Pair creation of bosons on a hexagon

The a are boson annihilation operators. Enclose the lowest eigenvalue E₀ of
  (a) H = 7a₁†a₁ + 7a₂†a₂ + 7a₃†a₃ + 7a₄†a₄ + 7a₅†a₅ + 7a₆†a₆ + (a₁a₂ + a₁a₆ + a₂a₃ + a₃a₄ + a₄a₅ + a₅a₆ + h.c.)
  (b) H = 11a₁†a₁ + 11a₂†a₂ + 11a₃†a₃ + 11a₄†a₄ + 11a₅†a₅ + 11a₆†a₆ + (4a₁a₂ + 4a₁a₆ + 4a₂a₃ + 4a₃a₄ + 4a₄a₅ + 4a₅a₆ + h.c.)
  (c) H = 6a₁†a₁ + 6a₂†a₂ + 6a₃†a₃ + 7a₄†a₄ + 6a₅†a₅ + 7a₆†a₆ + (a₁a₂ + a₁a₆ + a₂a₃ + a₃a₄ + 3a₄a₅ + 3a₅a₆ + h.c.)

Bounds are rounded outwards (lower ones down, upper ones up). Percentages come from the rounded numbers as printed.

(a) Write |A|² for A†A, and share each pair term between the squares of its two sites:
  |12a₁ + a₂† + a₆†|² = 2 + 144a₁†a₁ + a₂†a₂ + a₆†a₆ + (12a₁a₂ + 12a₁a₆ + a₆†a₂ + h.c.)
  |a₁† + 12a₂ + a₃†|² = 2 + a₁†a₁ + 144a₂†a₂ + a₃†a₃ + (12a₁a₂ + a₃†a₁ + 12a₂a₃ + h.c.)
  |a₂† + 12a₃ + a₄†|² = 2 + a₂†a₂ + 144a₃†a₃ + a₄†a₄ + (12a₂a₃ + a₄†a₂ + 12a₃a₄ + h.c.)
  |a₃† + 12a₄ + a₅†|² = 2 + a₃†a₃ + 144a₄†a₄ + a₅†a₅ + (12a₃a₄ + a₅†a₃ + 12a₄a₅ + h.c.)
  |a₄† + 12a₅ + a₆†|² = 2 + a₄†a₄ + 144a₅†a₅ + a₆†a₆ + (12a₄a₅ + a₆†a₄ + 12a₅a₆ + h.c.)
  |a₁† + a₅† + 12a₆|² = 2 + a₁†a₁ + a₅†a₅ + 144a₆†a₆ + (a₅†a₁ + 12a₁a₆ + 12a₅a₆ + h.c.)
Subtracting these from H with weights 1/24, 1/24, 1/24, 1/24, 1/24, 1/24 leaves R, where
  24R = −12 + 22a₁†a₁ + 22a₂†a₂ + 22a₃†a₃ + 22a₄†a₄ + 22a₅†a₅ + 22a₆†a₆ − (a₃†a₁ + a₅†a₁ + a₄†a₂ + a₆†a₂ + a₅†a₃ + a₆†a₄ + h.c.).
Its quadratic part is diagonally dominant, hence nonnegative, so E₀ ≥ −1/2 = −0.5.

For an upper bound, take (14 − a₁†a₂† − a₁†a₆† − a₂†a₃† − a₃†a₄† − a₄†a₅† − a₅†a₆†)|0⟩. With amplitudes v₀ and vᵢⱼ, pair couplings g and frequencies ω, the energy is 2v₀Σ gᵢⱼvᵢⱼ + Σ (ωᵢ + ωⱼ)vᵢⱼ² over the squared norm. So ⟨H⟩ = [28·(−6) + 14 + 14 + 14 + 14 + 14 + 14]/202 = −42/101 ≤ −0.4158.

Hence −0.5 ≤ E₀ ≤ −0.4158, a gap of 20% of the trial energy's depth below the vacuum (at 0). Numerically (uncertified) E₀ ≈ −0.4354, so the lower bound has 77% of the slack.

(b) Take
  |9a₁ + 2a₂† + 2a₆†|² = 8 + 81a₁†a₁ + 4a₂†a₂ + 4a₆†a₆ + (18a₁a₂ + 18a₁a₆ + 4a₆†a₂ + h.c.)
  |2a₁† + 9a₂ + 2a₃†|² = 8 + 4a₁†a₁ + 81a₂†a₂ + 4a₃†a₃ + (18a₁a₂ + 4a₃†a₁ + 18a₂a₃ + h.c.)
  |2a₂† + 9a₃ + 2a₄†|² = 8 + 4a₂†a₂ + 81a₃†a₃ + 4a₄†a₄ + (18a₂a₃ + 4a₄†a₂ + 18a₃a₄ + h.c.)
  |2a₃† + 9a₄ + 2a₅†|² = 8 + 4a₃†a₃ + 81a₄†a₄ + 4a₅†a₅ + (18a₃a₄ + 4a₅†a₃ + 18a₄a₅ + h.c.)
  |2a₄† + 9a₅ + 2a₆†|² = 8 + 4a₄†a₄ + 81a₅†a₅ + 4a₆†a₆ + (18a₄a₅ + 4a₆†a₄ + 18a₅a₆ + h.c.)
  |2a₁† + 2a₅† + 9a₆|² = 8 + 4a₁†a₁ + 4a₅†a₅ + 81a₆†a₆ + (4a₅†a₁ + 18a₁a₆ + 18a₅a₆ + h.c.)
Subtracting these from H with weights 1/9, 1/9, 1/9, 1/9, 1/9, 1/9 leaves R, where
  9R = −48 + 10a₁†a₁ + 10a₂†a₂ + 10a₃†a₃ + 10a₄†a₄ + 10a₅†a₅ + 10a₆†a₆ − (4a₃†a₁ + 4a₅†a₁ + 4a₄†a₂ + 4a₆†a₂ + 4a₅†a₃ + 4a₆†a₄ + h.c.).
Its quadratic part is diagonally dominant, hence nonnegative, so E₀ ≥ −16/3 ≥ −5.3334.

For an upper bound, take (13 − 2a₁†a₂† − 2a₁†a₆† − 2a₂†a₃† − 2a₃†a₄† − 2a₄†a₅† − 2a₅†a₆†)|0⟩. So ⟨H⟩ = [26·(−48) + 22·4 + 22·4 + 22·4 + 22·4 + 22·4 + 22·4]/193 = −720/193 ≤ −3.7305.

Hence −5.3334 ≤ E₀ ≤ −3.7305, a gap of 43% of the trial energy's depth below the vacuum (at 0). Numerically E₀ ≈ −4.9563, so the upper bound has 76% of the slack.

(c) Take
  |10a₁ + a₂† + a₆†|² = 2 + 100a₁†a₁ + a₂†a₂ + a₆†a₆ + (10a₁a₂ + 10a₁a₆ + a₆†a₂ + h.c.)
  |a₁† + 10a₂ + a₃†|² = 2 + a₁†a₁ + 100a₂†a₂ + a₃†a₃ + (10a₁a₂ + a₃†a₁ + 10a₂a₃ + h.c.)
  |a₂† + 10a₃ + a₄†|² = 2 + a₂†a₂ + 100a₃†a₃ + a₄†a₄ + (10a₂a₃ + a₄†a₂ + 10a₃a₄ + h.c.)
  |a₃† + 12a₄ + 3a₅†|² = 10 + a₃†a₃ + 144a₄†a₄ + 9a₅†a₅ + (12a₃a₄ + 3a₅†a₃ + 36a₄a₅ + h.c.)
  |3a₄† + 10a₅ + 3a₆†|² = 18 + 9a₄†a₄ + 100a₅†a₅ + 9a₆†a₆ + (30a₄a₅ + 9a₆†a₄ + 30a₅a₆ + h.c.)
  |a₁† + 3a₅† + 12a₆|² = 10 + a₁†a₁ + 9a₅†a₅ + 144a₆†a₆ + (3a₅†a₁ + 12a₁a₆ + 36a₅a₆ + h.c.)
Subtracting these from H with weights 1/20, 1/20, 1/20, 1/24, 1/20, 1/24 leaves R, where
  120R = −244 + 109a₁†a₁ + 108a₂†a₂ + 109a₃†a₃ + 60a₄†a₄ + 30a₅†a₅ + 60a₆†a₆ − (6a₃†a₁ + 15a₅†a₁ + 6a₄†a₂ + 6a₆†a₂ + 15a₅†a₃ + 54a₆†a₄ + h.c.).
Its quadratic part is diagonally dominant, hence nonnegative, so E₀ ≥ −61/30 ≥ −2.0334.

For an upper bound, take (14 − a₁†a₂† − a₁†a₆† − a₂†a₃† − a₃†a₄† − 3a₄†a₅† − 3a₅†a₆†)|0⟩. So ⟨H⟩ = [28·(−22) + 12 + 13 + 12 + 13 + 13·9 + 13·9]/218 = −166/109 ≤ −1.5229.

Hence −2.0334 ≤ E₀ ≤ −1.5229, a gap of 34% of the trial energy's depth below the vacuum (at 0). Numerically E₀ ≈ −1.9280, so the upper bound has 79% of the slack.